Energy bounds for the spin-½ Heisenberg chain with bonds from the substitution A → AAB, B → AAA

An infinite chain has spins Sₙ of length ½ (ħ = 1). A bond of type A adds 0.25 Sₙ·Sₙ₊₁ to H, and one of type B adds Sₙ·Sₙ₊₁. The letters are those of the infinite word that A → AAB, B → AAA generates. Bound the ground-state energy per site, e.

Bounds are rounded outwards (lower ones down, upper ones up). Gaps come from the printed bounds.

The word begins AABAABAAAAABAABAAAAABAAB. The letter counts transform by [[2, 3], [1, 0]], with leading eigenvalue 3, so A and B have frequencies 3/4 and 1/4. Counting longer words in the substituted ones gives theirs likewise. Share each term equally among the windows of three spins that hold it. H is the sum of the windows' operators, so e is at least the mean of their lowest levels.

bonds | frequency | operator | lowest level
AA | 1/2 | 0.125 S₁·S₂ + 0.125 S₂·S₃ | −0.125
AB | 1/4 | 0.125 S₁·S₂ + 0.5 S₂·S₃ | −(5 + 2√13)/32 ≈ −0.3816
BA | 1/4 | 0.5 S₁·S₂ + 0.125 S₂·S₃ | −(5 + 2√13)/32 ≈ −0.3816

So e ≥ −0.2533.

On four spins equal shares give −0.2590. Shares may depend on the word, if they still add up along the chain. These optimized and rounded ones do better:

bonds | frequency | operator | lowest level
AAA | 1/4 | 0.2 S₂·S₃ + 0.05 S₃·S₄ | −(5 + 2√13)/80 ≈ −0.1526
AAB | 1/4 | 0.1 S₂·S₃ + 0.3 S₃·S₄ | −(2 + √7)/20 ≈ −0.2323
ABA | 1/4 | 0.1 S₁·S₂ + 0.4 S₂·S₃ + 0.05 S₃·S₄ | −0.3125
BAA | 1/4 | 0.3 S₁·S₂ + 0.2 S₂·S₃ + 0.05 S₃·S₄ | −(11 + 2√37)/80 ≈ −0.2896

So e ≥ −0.2468.

On five spins equal shares give −0.2461. These optimized and rounded ones do better:

bonds | frequency | operator | lowest level
AAAA | 1/6 | 0.04 S₁·S₂ + 0.08 S₂·S₃ + 0.1 S₃·S₄ + 0.03 S₄·S₅ | −0.1194
AAAB | 1/12 | 0.04 S₁·S₂ + 0.12 S₂·S₃ + 0.08 S₃·S₄ + 0.22 S₄·S₅ | −0.2620
AABA | 1/4 | 0.08 S₂·S₃ + 0.28 S₃·S₄ + 0.07 S₄·S₅ | −0.2288
ABAA | 1/4 | 0.06 S₁·S₂ + 0.28 S₂·S₃ + 0.06 S₃·S₄ + 0.01 S₄·S₅ | −0.2245
BAAA | 1/12 | 0.22 S₁·S₂ + 0.08 S₂·S₃ + 0.12 S₃·S₄ + 0.03 S₄·S₅ | −0.2606
BAAB | 1/6 | 0.22 S₁·S₂ + 0.12 S₂·S₃ + 0.1 S₃·S₄ + 0.22 S₄·S₅ | −0.3547

So e ≥ −0.2359.

From above, cut the chain into blocks in symmetrized ground states, so that cut bonds average to zero. For example, open blocks have ground energies −0.188 for A, −0.750 for B, −0.404 for AAA, −0.948 for AAB and −0.808 for ABA. Optimized cuts give e ≤ −0.218 for blocks of up to 2 spins, −0.2251 for 4, −0.2268 for 6, −0.2273 for 8, −0.2278 for 10, −0.2280 for 12 and −0.2284 for 14. With up to six, the main blocks are ABAAB (30% of the spins), BAAB (28%) and AAA (22%). After 6 substitutions A and B become blocks of 729 and 729 spins that tile the chain with the frequencies of A and B. On them, matrix-product states of bond dimension 16 have energies of at most −167.08 and −167.08, so the mean energy over the mean length gives e ≤ −0.2291.

In the optimized lower bounds below, each window may pass to the next any operator on their common spins, which can beat the shares printed above. A gap is the distance to −0.2291, as a fraction of |e| ≈ 0.2291.

spins | words | equal shares | gap | optimized | gap | time
3 | 3 | −0.2533 | 11% | −0.2533 | 11% | 0.06 s
4 | 4 | −0.2590 | 13% | −0.246 | 7.4% | 0.09 s
5 | 6 | −0.2461 | 7.4% | −0.2344 | 2.3% | 0.2 s
6 | 8 | −0.2461 | 7.4% | −0.2331 | 1.7% | 0.4 s
7 | 9 | −0.24101 | 5.2% | −0.2309 | 0.79% | 1 s
8 | 10 | −0.241 | 5.2% | −0.2304 | 0.57% | 4 s

Hence −0.2304 ≤ e ≤ −0.2291. The lower bound comes from the optimized windows of eight spins in this table, by a separate certificate that is not printed.